Ising model on the compressed body-centred tetragonal lattice, with J₁, J₂, J₃, J₄, J₆ and J₆′

The infinite compressed body-centred tetragonal lattice consists of the integer points (x, y, z) with all three coordinates even or all odd, with metric R² = 2x² + 2y² + z². Each site has a spin σ = ±1, and H = Σ J σᵢσⱼ, counting each pair once, with couplings labelled by symmetry class.

class | R² | example | pairs per site
1 | 4 | (0,0,0) to (0,0,2) | 1
2 | 5 | (0,0,0) to (1,1,1) | 4
3 | 8 | (0,0,0) to (2,0,0) | 2
4 | 12 | (0,0,0) to (2,0,2) | 4
6 | 16 | (0,0,0) to (2,2,0), Δz = 0 | 2
6′ | 16 | (0,0,0) to (0,0,4), Δz = ±4 | 1

Bound the ground-state energy per site, E₀, for (J₁, J₂, J₃, J₄, J₆, J₆′) = (5, −3, 2, 1, −1, 1), (5, 2, 4, −3, 5, 4), (8, 1, 4, 3, −1, 3), (−5, −4, 2, 1, 2, 2) and (3, 1, −2, −1, −3, 3).

With spatial averages C = ⟨σᵢσⱼ⟩, the energy per site is E = J₁C₁ + 4J₂C₂ + 2J₃C₃ + 4J₄C₄ + 2J₆C₆ + J₆′C₆′. An inequality that holds in every state of a small cluster can be averaged over all the cluster's symmetry images. That makes it a linear constraint on these moments in any configuration, periodic or not. Below, a, b, c, … are the values on a cluster's sites, in order, and brackets give the classes of their pairs. Each step adds a constraint that the last optimum violates, and minimizes E again. The steps were picked from a wider search, with the final certificate known.

For (5, −3, 2, 1, −1, 1), E = 5C₁ − 12C₂ + 4C₃ + 4C₄ − 2C₆ + C₆′. Term by term, E ≥ −28 at the moments (C₁, C₂, C₃, C₄, C₆, C₆′) = (−1, 1, −1, −1, 1, −1).
On the triangle a (0,0,0), b (1,1,1), c (0,0,2) [ac in class 1; ab, bc in 2], ⟨(a−b+c)²⟩ = 3 + 2C₁ − 4C₂ ≥ 1, as the sum is odd, so L₁ = 1 + C₁ − 2C₂ ≥ 0. It was −2 at the last optimum; now linear programming gives E ≥ −18 at (1, 1, −1, −1, 1, −1).
On the triangle a (0,0,0), b (1,1,1), c (2,0,2) [ab, bc in 2; ac in 4], (a−b+c)² ≥ 1 gives L₂ = 1 − 2C₂ + C₄ ≥ 0. It was −2; now E ≥ −16 at (−1, 0, −1, −1, 1, −1).
On (0,0,0), (2,0,0), (0,0,2) [ac in 1; ab in 3; bc in 4], (a+b+c)² ≥ 1 gives L₃ = 1 + C₁ + C₃ + C₄ ≥ 0. It was −2; now E ≥ −13 at (0, 1/2, −1, 0, 1, −1).
On (0,0,0), (2,0,0), (1,1,1) [ac, bc in 2; ab in 3], (a+b−c)² ≥ 1 gives L₄ = 1 − 2C₂ + C₃ ≥ 0. It was −1; now E ≥ −34/3 at (−1/3, 1/3, −1/3, −1/3, 1, −1).
On (0,0,−2), (0,0,0), (0,0,2) [ab, bc in 1; ac in 6′], (a+b+c)² ≥ 1 gives L₅ = 1 + 2C₁ + C₆′ ≥ 0. It was −2/3; now E ≥ −32/3 at (−1/3, 1/3, −1/3, −1/3, 1, −1/3).
On a (0,0,0), b (2,0,0), c (1,−1,1), d (1,1,1), e (0,0,2) [ae in 1; ac, ad, bc, bd, ce, de in 2; ab, cd in 3; be in 4], ⟨(a+b−c−d+e)²⟩ = 5 + 2C₁ − 12C₂ + 4C₃ + 2C₄ ≥ 1, so L₆ = 2 + C₁ − 6C₂ + 2C₃ + C₄ ≥ 0. It was −4/3; now E ≥ −44/5 at (−3/5, 1/5, 1/5, −3/5, 1, 1/5).
On a (0,0,0), b (2,0,0), c (1,1,1), d (0,0,2), e (2,0,2) [ad, be in 1; ac, bc, cd, ce in 2; ab, de in 3; ae, bd in 4], ⟨(a+b−c+d+e)²⟩ = 5 + 4C₁ − 8C₂ + 4C₃ + 4C₄ ≥ 1, so L₇ = 1 + C₁ − 2C₂ + C₃ + C₄ ≥ 0. It was −2/5; now E ≥ −8 at (−1/3, 1/3, 1/3, −1/3, 1, −1/3).
The certificate is E + 8 = L₂ + L₅ + L₆ + 2L₇ + 2(1 − C₆), in which no term is negative. From above, a search of periodic cells suggests σ = −1 only where 3x + 3y + z ≡ 0, 1, 2, 3, 7, 8 mod 12 (12-site cell). Per cell 8 of 12, 16 of 48, 8 of 24, 32 of 48, 0 of 24 and 8 of 12 pairs are antiparallel, which matches the optimum, so E₀ = −8.
Relative to the ordering energy (a uniformly random configuration’s energy minus this one’s), 8, the gap went 250%, 125%, 100%, 63%, 42%, 33%, 10%, 0, and dropping one constraint reopens it to 13% (L₂), 8.3% (L₅), 13% (L₆) or 10% (L₇). For general couplings the multipliers are (2J₁ − 2J₂ − 4J₃ − 4J₄ − 4J₆′)/3 on L₁, (8J₄ + 2J₆′ − J₁ − 2J₂ − 4J₃)/3 on L₂, J₆′ on L₅, (2J₃ + 2J₆′ − J₁ − 2J₂ − 4J₄)/3 on L₆, (2J₁ + 4J₂ + 2J₃ + 8J₄ − 4J₆′)/3 on L₇ and −2J₆ on (1 − C₆). Varying J₂ alone, the proof holds for −9/2 ≤ J₂ ≤ −3.

For (5, 2, 4, −3, 5, 4), E = 5C₁ + 8C₂ + 8C₃ − 12C₄ + 10C₆ + 4C₆′. With L₁ to L₇, E ≥ −42 at (0, −1, −1, 1, −1, −1).
On (2,0,0), (0,2,0), (0,0,2) [ac, bc in 4; ab in 6], (a+b−c)² ≥ 1 gives L₈ = 1 − 2C₄ + C₆ ≥ 0. It was −2; now E ≥ −30 at (0, −1, −1, 0, −1, −1).
On (0,0,0), (2,0,0), (0,2,0) [ab, ac in 3; bc in 6], (a+b+c)² ≥ 1 gives L₉ = 1 + 2C₃ + C₆ ≥ 0. It was −2; now E ≥ −22 at (0, −1, −1, 1, 1, −1).
On the sites of L₄, (a+b+c)² ≥ 1 gives L₁₀ = 1 + 2C₂ + C₃ ≥ 0. It was −2; now E ≥ −18 at (0, −1/2, 0, 0, −1, −1).
On (0,0,0), (2,2,0), (1,1,1) [ac, bc in 2; ab in 6], (a+b+c)² ≥ 1 gives L₁₁ = 1 + 2C₂ + C₆ ≥ 0. It was −1; now E ≥ −50/3 at (0, −1/3, −1/3, 1/3, −1/3, −1).
On (0,0,−2), (2,0,0), (0,0,2) [ab, bc in 4; ac in 6′], (a−b+c)² ≥ 1 gives L₁₂ = 1 − 2C₄ + C₆′ ≥ 0. It was −2/3; now E ≥ −47/3 at (−1/3, −1/3, −1/3, 1/3, −1/3, −1/3).
On a (0,0,0), b (2,0,0), c (0,2,0), d (2,2,0), e (1,1,1) [ae, be, ce, de in 2; ab, ac, bd, cd in 3; ad, bc in 6], ⟨(a+b+c+d+e)²⟩ = 5 + 8C₂ + 8C₃ + 4C₆ ≥ 1, so L₁₃ = 1 + 2C₂ + 2C₃ + C₆ ≥ 0. It was −2/3; now E ≥ −14 at (0, 0, 0, 0, −1, −1).
The certificate is E + 14 = (5/2)L₅ + 6L₈ + 4L₁₃ + (3/2)(1 + C₆′). Take σ = −1 only where 2x + z ≡ 0, 1, 3, 6 mod 8 (8-site cell). Per cell 4 of 8, 16 of 32, 8 of 16, 16 of 32, 16 of 16 and 8 of 8 pairs are antiparallel, which matches the optimum, so E₀ = −14.
Relative to the ordering energy, 14, the gap went 200%, 114%, 57%, 29%, 19%, 12%, 0, and dropping one constraint reopens it to 36% (L₅), 64% (L₈) or 12% (L₁₃). The simpler choice of σ = −1 only where x + y + z ≡ 0, 1 mod 4 (4-site cell) has moments (−1, 0, −1, 1, 1, 1), so the certificate's nonzero term is 1 + C₆′ = 2, and it lies (3/2)·2 = 3 above the lower bound.

For (8, 1, 4, 3, −1, 3), E = 8C₁ + 4C₂ + 8C₃ + 12C₄ − 2C₆ + 3C₆′. With L₁ to L₁₃, E ≥ −19 at (0, −1/2, 0, −1, 1, −1).
On the sites of L₁₂, (a+b+c)² ≥ 1 gives L₁₄ = 1 + 2C₄ + C₆′ ≥ 0. It was −2; now E ≥ −15 at (−1, −1, 1, −1, 1, 1).
On the sites of L₂, (a+b+c)² ≥ 1 gives L₁₅ = 1 + 2C₂ + C₄ ≥ 0. It was −2; now E ≥ −41/3 at (−1/3, −1/3, −1/3, −1/3, 1, −1/3).
On the sites of L₇, ⟨(a+b+c+d+e)²⟩ = 5 + 4C₁ + 8C₂ + 4C₃ + 4C₄ ≥ 1, so L₁₆ = 1 + C₁ + 2C₂ + C₃ + C₄ ≥ 0. It was −2/3; now E ≥ −13 at (0, 0, −1, 0, 1, −1).
The certificate is E + 13 = (1/2)L₅ + L₆ + (1/2)L₇ + (5/2)L₁₄ + (11/2)L₁₆ + 2(1 − C₆). Take σ = −1 only where 2x + 2y + z ≡ 0, 1, 2, 3 mod 8 (8-site cell). Per cell 4 of 8, 16 of 32, 16 of 16, 16 of 32, 0 of 16 and 8 of 8 pairs are antiparallel, which matches the optimum, so E₀ = −13.
Relative to the ordering energy, 13, the gap went 46%, 15%, 5.1%, 0, and dropping one constraint reopens it to 31% (L₁₄) or 5.1% (L₁₆). Dropping just L₅, L₆ or L₇ costs nothing. As C₁ = (1/4)L₅ − (1/2)L₆ + (5/4)L₇ − (1/4)L₁₄ − (1/4)L₁₆, any configuration within ε of E₀ has −(1/2)ε ≤ C₁ ≤ (5/2)ε.

For (−5, −4, 2, 1, 2, 2), E = −5C₁ − 16C₂ + 4C₃ + 4C₄ + 4C₆ + 2C₆′. With L₁ to L₁₆, E ≥ −19 at (1, 1/2, 0, 0, −1, −1).
On the sites of L₁₁, (a+b−c)² ≥ 1 gives L₁₇ = 1 − 2C₂ + C₆ ≥ 0. It was −1; now E ≥ −15 at (1, 1/2, 0, 0, 0, −1).
On the sites of L₅, (a−b+c)² ≥ 1 gives L₁₈ = 1 − 2C₁ + C₆′ ≥ 0. It was −2; now E ≥ −37/3 at (1, 1/3, −1/3, −1/3, −1/3, 1).
On a (0,0,0), b (2,2,0), c (1,1,1), d (2,0,2), e (0,2,2) [ac, bc, cd, ce in 2; ad, ae, bd, be in 4; ab, de in 6], ⟨(a+b−c+d+e)²⟩ = 5 − 8C₂ + 8C₄ + 4C₆ ≥ 1, so L₁₉ = 1 − 2C₂ + 2C₄ + C₆ ≥ 0. It was −2/3; now E ≥ −11 at (1, 1/2, 0, 0, 0, 1).
The certificate is E + 11 = 4L₄ + 2L₁₇ + 2L₁₈ + 2L₁₉ + (1 − C₁). Take σ = −1 only where x − y ≡ 0, 2 mod 8 (4-site cell). Per cell 0 of 4, 4 of 16, 4 of 8, 8 of 16, 4 of 8 and 0 of 4 pairs are antiparallel, which matches the optimum, so E₀ = −11.
Relative to the ordering energy, 11, the gap went 73%, 36%, 12%, 0, and dropping one constraint reopens it to 4.5% (L₄), 12% (L₁₇), 36% (L₁₈) or 12% (L₁₉). For general couplings the multipliers are −2J₂ − 2J₃ − 2J₆ on L₂, 2J₃ on L₄, J₆ − J₂ − J₃ − 2J₄ on L₁₇, J₆′ on L₁₈, J₂ + J₃ + 2J₄ + J₆ on L₁₉ and −J₁ − 2J₆′ on (1 − C₁). Varying J₄ alone, the proof holds for 0 ≤ J₄ ≤ 2. Below 0 the structure is beaten by σ = +1 everywhere, with moments (1, 1, 1, 1, 1, 1). Above 2 it is beaten by σ = −1 only where x − y ≡ 0 mod 4 (2-site cell), with moments (1, 0, −1, −1, 1, 1).

For (3, 1, −2, −1, −3, 3), E = 3C₁ + 4C₂ − 4C₃ − 4C₄ − 6C₆ + 3C₆′. With L₁ to L₁₉, E ≥ −18 at (−1, −1, 1, 1, 1, 1).
On the sites of L₃, (a−b+c)² ≥ 1 gives L₂₀ = 1 + C₁ − C₃ − C₄ ≥ 0. It was −2; now E ≥ −15 at (0, −1/2, 1, 0, 1, −1).
The certificate is E + 15 = (3/4)L₅ + (9/4)L₁₂ + 2L₁₅ + (3/2)L₂₀ + (5/2)(1 − C₃) + 6(1 − C₆). Take σ = −1 only where z ≡ 0, 1, 3, 6 mod 8 (8-site cell). Per cell 4 of 8, 24 of 32, 0 of 16, 16 of 32, 0 of 16 and 8 of 8 pairs are antiparallel, which matches the optimum, so E₀ = −15.
Relative to the ordering energy, 15, the gap went 20%, 0, and dropping one constraint reopens it to 6.7% (L₁₂), 13% (L₁₅) or 20% (L₂₀). Dropping just L₅ costs nothing. As C₁ = (1/4)L₅ − (1/4)L₁₂ + (1/2)L₂₀ − (1/2)(1 − C₃), any configuration within ε of E₀ has −(1/5)ε ≤ C₁ ≤ (1/3)ε.

The searches whose results were kept took 1 s.